Ground state of a quantum graph with one independent loop and five Dirichlet ends

The wires are AB, AC, AD, CF, DE, DI, FG, FH, GI, HJ, IK, BO, BO, CO, GO, HO of length 1. On each, the Hamiltonian is −d²/dx². At an end marked O, ψ = 0. At the vertices A to K, ψ is continuous and its outgoing slopes add up to zero. Bound the lowest level λ₁.

Bounds are rounded outwards (lower ones down, upper ones up), and the tabulated energies are rounded up. Gaps come from the printed bounds.

The total length is 16, and cutting DE, HJ or IK would isolate a part from O, so rearrangement onto an interval with one free end gives λ₁ ≥ π²/1024 ≥ 0.00963.

The torsion function w solves −w″ = 1. Its vertex values, named after the vertices, obey Σ(own − neighbour's)/ℓ = Σℓ/2, summed over a vertex's wires, of lengths ℓ:

6A − 2B − 2C − 2D = 3
−2A + 6B = 3
−2A + 6C − 2F = 3
−2A + 6D − 2E − 2I = 3
−2D + 2E = 1
−2C + 6F − 2G − 2H = 3
−2F + 6G − 2I = 3
−2F + 6H − 2J = 3
−2D − 2G + 6I − 2K = 3
−2H + 2J = 1
−2I + 2K = 1

So (A, B, C, D, E, F, G, H, I, J, K) = (1365, 618, 1024, 1964, 2127, 1218, 1206, 935, 1911, 1098, 2074)/326.

wire | ℓ | w, with x from the first end | maximum | ∫w | ∫w²
AB | 1 | 1365/326 − 292x/163 − x²/2 | 4.187 at A | 3.125 | 10.20
AC | 1 | 1365/326 − 89x/163 − x²/2 | 4.187 at A | 3.747 | 14.14
AD | 1 | 1365/326 + 381x/163 − x²/2 | 6.025 at D | 5.189 | 27.21
CF | 1 | 512/163 + 357x/326 − x²/2 | 3.736 at F | 3.522 | 12.44
DE | 1 | 982/163 + x − x²/2 | 6.525 at E | 6.358 | 40.44
DI | 1 | 982/163 + 55x/163 − x²/2 | 6.081 at x = 55/163 | 6.027 | 36.32
FG | 1 | 609/163 + 151x/326 − x²/2 | 3.843 at x = 151/326 | 3.801 | 14.45
FH | 1 | 609/163 − 60x/163 − x²/2 | 3.736 at F | 3.385 | 11.53
GI | 1 | 603/163 + 434x/163 − x²/2 | 5.862 at I | 4.864 | 24.05
HJ | 1 | 935/326 + x − x²/2 | 3.368 at J | 3.201 | 10.27
IK | 1 | 1911/326 + x − x²/2 | 6.362 at K | 6.195 | 38.40
BO | 1 | 309/163 − 455x/326 − x²/2 | 1.896 at B | 1.031 | 1.36
BO | 1 | 309/163 − 455x/326 − x²/2 | 1.896 at B | 1.031 | 1.36
CO | 1 | 512/163 − 861x/326 − x²/2 | 3.141 at C | 1.654 | 3.56
GO | 1 | 603/163 − 1043x/326 − x²/2 | 3.699 at G | 1.933 | 4.88
HO | 1 | 935/326 − 386x/163 − x²/2 | 2.868 at H | 1.517 | 2.99

For a positive function, the least value of −w″/w is a lower bound (Barta), so λ₁ ≥ 1/max w ≥ 0.1532. As a trial state, w gives λ₁ ≤ ∫w/∫w² ≈ 56.58/253.6, at most 0.2232.

Grounding one more vertex (ψ = 0 there) gives a lowest level of at most λ₂. The new torsion function peaks at 4.240 for A, 5.835 for B, 67/13 for C, 2.767 for D, 4.168 for E, 177/34 for F, 191/42 for G, 6.042 for H, 8/3 for I, 63/10 for J and 4.354 for K. With I grounded it has A = 7/3, B = 23/18, C = 37/18, D = 13/6, E = 8/3, F = 7/3, G = 23/18, H = 13/6, J = 8/3, K = 1/2 and peaks at E and at J, so Barta gives λ₂ ≥ 0.375.

The energy of w is 56.58/253.6 ≈ 0.22311, and its variance is 16/253.6 − 0.22311² ≈ 0.013313. Temple's bound is 0.22311 − 0.013313/(0.375 − 0.22311), so λ₁ ≥ 0.1354, no better than Barta's 0.1532. Each further step solves −v″ = w and replaces w by v. The table gives its energy and variance, and Temple's bound both with λ₂ ≥ 0.375 and with λ₂ ≥ 0.609, which an exact count of levels proves.

step | upper | variance | lower, with 0.375 | with 0.609 | smaller gap/upper | time so far
1 | 0.2232 | 0.013313 | 0.1354 | 0.1886 | 16% | <1 ms
2 | 0.21274 | 0.000473 | 0.2098 | 0.2115 | 0.58% | 3 ms
3 | 0.21181 | 4.9×10⁻⁵ | 0.21150 | 0.21168 | 0.061% | 6 ms
4 | 0.2117018 | 5.7×10⁻⁶ | 0.211666 | 0.211687 | 0.0070% | 9 ms